Ground-state bootstrap of a Kerr oscillator and one linear mode

Bosonic modes a and b have, with no cut-off on the number of quanta,
  H = a†²a² − 3a†a + 2b†b − 2(a†b + b†a).
Bound its lowest eigenvalue E₀ on both sides.

Bounds, including derived ones, are rounded outwards (lower ones down, upper ones up). Widths and growth factors come from the printed numbers, and keep two significant digits.

H conserves a†a + b†b. Means are taken in a ground state, averaged over all phase rotations that fix H and complex conjugation, so they are real. The equations of motion are
  [a, H] = 2a†a² − 3a − 2b
  [b, H] = −2a + 2b
Stationarity, ⟨[O, H]⟩ = 0, gives
  O = a†b: −2⟨a†b†a²⟩ − 2⟨a†a⟩ + 5⟨b†a⟩ + 2⟨b†b⟩ = 0
No operator lowers the ground energy, so ⟨O†[H, O]⟩ ≥ 0:
  O = a: −2⟨a†²a²⟩ + 3⟨a†a⟩ + 2⟨b†a⟩ ≥ 0
  O = a†: 2⟨a†²a²⟩ + ⟨a†a⟩ − 2⟨b†a⟩ − 3 ≥ 0
  O = b: 2⟨b†a⟩ − 2⟨b†b⟩ ≥ 0
  O = b†: −2⟨b†a⟩ + 2⟨b†b⟩ + 2 ≥ 0
  O = a†a: 2⟨b†a⟩ ≥ 0
  O = a†b: 2⟨a†²b†a²b⟩ + 2⟨a†b†a²⟩ − ⟨a†b†ab⟩ − 2⟨b†²ab⟩ + 2⟨b†a⟩ − 5⟨b†b⟩ ≥ 0

For a short certificate, H equals −9.1 + Σ v†Gv, where the positive pivots of G's Gaussian elimination show that it is a sum of squares:
  v = (a†a, 1), G = [1, −3.005; −3.005, 9.1], pivots ≈ 1.0, 0.070
    v†Gv = a†²a² − 5.01a†a + 9.1
  v = (b, a), G = [2, −2; −2, 2.01], pivots ≈ 2.0, 0.010
    v†Gv = 2.01a†a − 2(a†b + b†a) + 2b†b
So E₀ ≥ −9.1.

By themselves, squares O†O with O above weight 2 add nothing, since their leading terms can't cancel. They count in the rows that impose both ⟨O†O⟩ ≥ 0 and ⟨O†[H, O]⟩ ≥ 0. The weights are 1 for a and 2 for b. The table has the least and greatest ⟨H⟩ that the constraints allow, for all O up to a weight, from exactly checked semidefinite duals. The width between them is relative to 1.63, the best upper bound's gain over the best coherent state, whose energy is about −6.25.

constraints | free moments | lower | upper | width | seconds
squares only | 4 | −9.01 | none | — | 0.04
both, weight 2 | 5 | −9.01 | −3.12 | 3.6 | 0.08
both, weight 3 | 9 | −8.10 | −5.49 | 1.6 | 0.1
both, weight 4 | 14 | −7.8822 | −7.62 | 0.16 | 0.2
both, weight 5 | 19 | −7.8813 | −7.809 | 0.044 | 0.4
both, weight 6 | 26 | −7.8812 | −7.852 | 0.018 | 0.8
both, weight 7 | 33 | −7.87636056 | −7.87636055 | 6.1×10⁻⁹ | 2

A trial state with 30 oscillator states a mode gives E₀ ≤ −7.87636055. With constraints left out at weight 6, each bound's distance from the opposite end of the best interval, [−7.87636056, −7.87636055], grows by the factor in brackets:

restriction | lower | upper
O above weight 2 only annihilates | −9.01 (×230) | −3.12 (×200)
O above weight 2 has at most one creation operator | −7.8816 (×1.1) | −3.91 (×160)
no O above weight 2 mixes modes | −7.98 (×21) | −6.48 (×57)
⟨O†[H, O]⟩ ≥ 0 only to weight 5, stationarity kept | −7.8813 (×1.0) | −7.822 (×2.2)
⟨O†O⟩ only to weight 5 | −7.8813 (×1.0) | −7.852 (×1.0)

With ⟨H⟩ at most the trial state's energy, the constraints bound other means, beside uncertified values.

mean of | certified at weight 6 | an optimum with squares only
a†a | [2.796, 2.887] | 3.00
b†b | [2.20, 2.53] | 3.00
a†²a² | [5.87, 6.35] | 6.00
a†b + b†a | [4.88, 5.31] | 6.00
a†b†ab | [5.3, 6.4] | not fixed

The best coherent state, rounded to a = 1.6 and b = 1.6, gives E₀ ≤ −6.246. On the Fock states |1, 4⟩, |2, 3⟩, |3, 2⟩, |4, 1⟩, |5, 0⟩,
  H = [5, −4√2, 0, 0, 0; −4√2, 2, −6, 0, 0; 0, −6, 1, −4√2, 0; 0, 0, −4√2, 2, −2√5; 0, 0, 0, −2√5, 5],
and the vector (0.36, 0.82, 1, 0.69, 0.24) gives E₀ ≤ −7.806. The ratio ⟨a†²a²⟩/⟨a†a⟩² is in [0.70, 0.82], so the number distribution is narrower than Poisson's.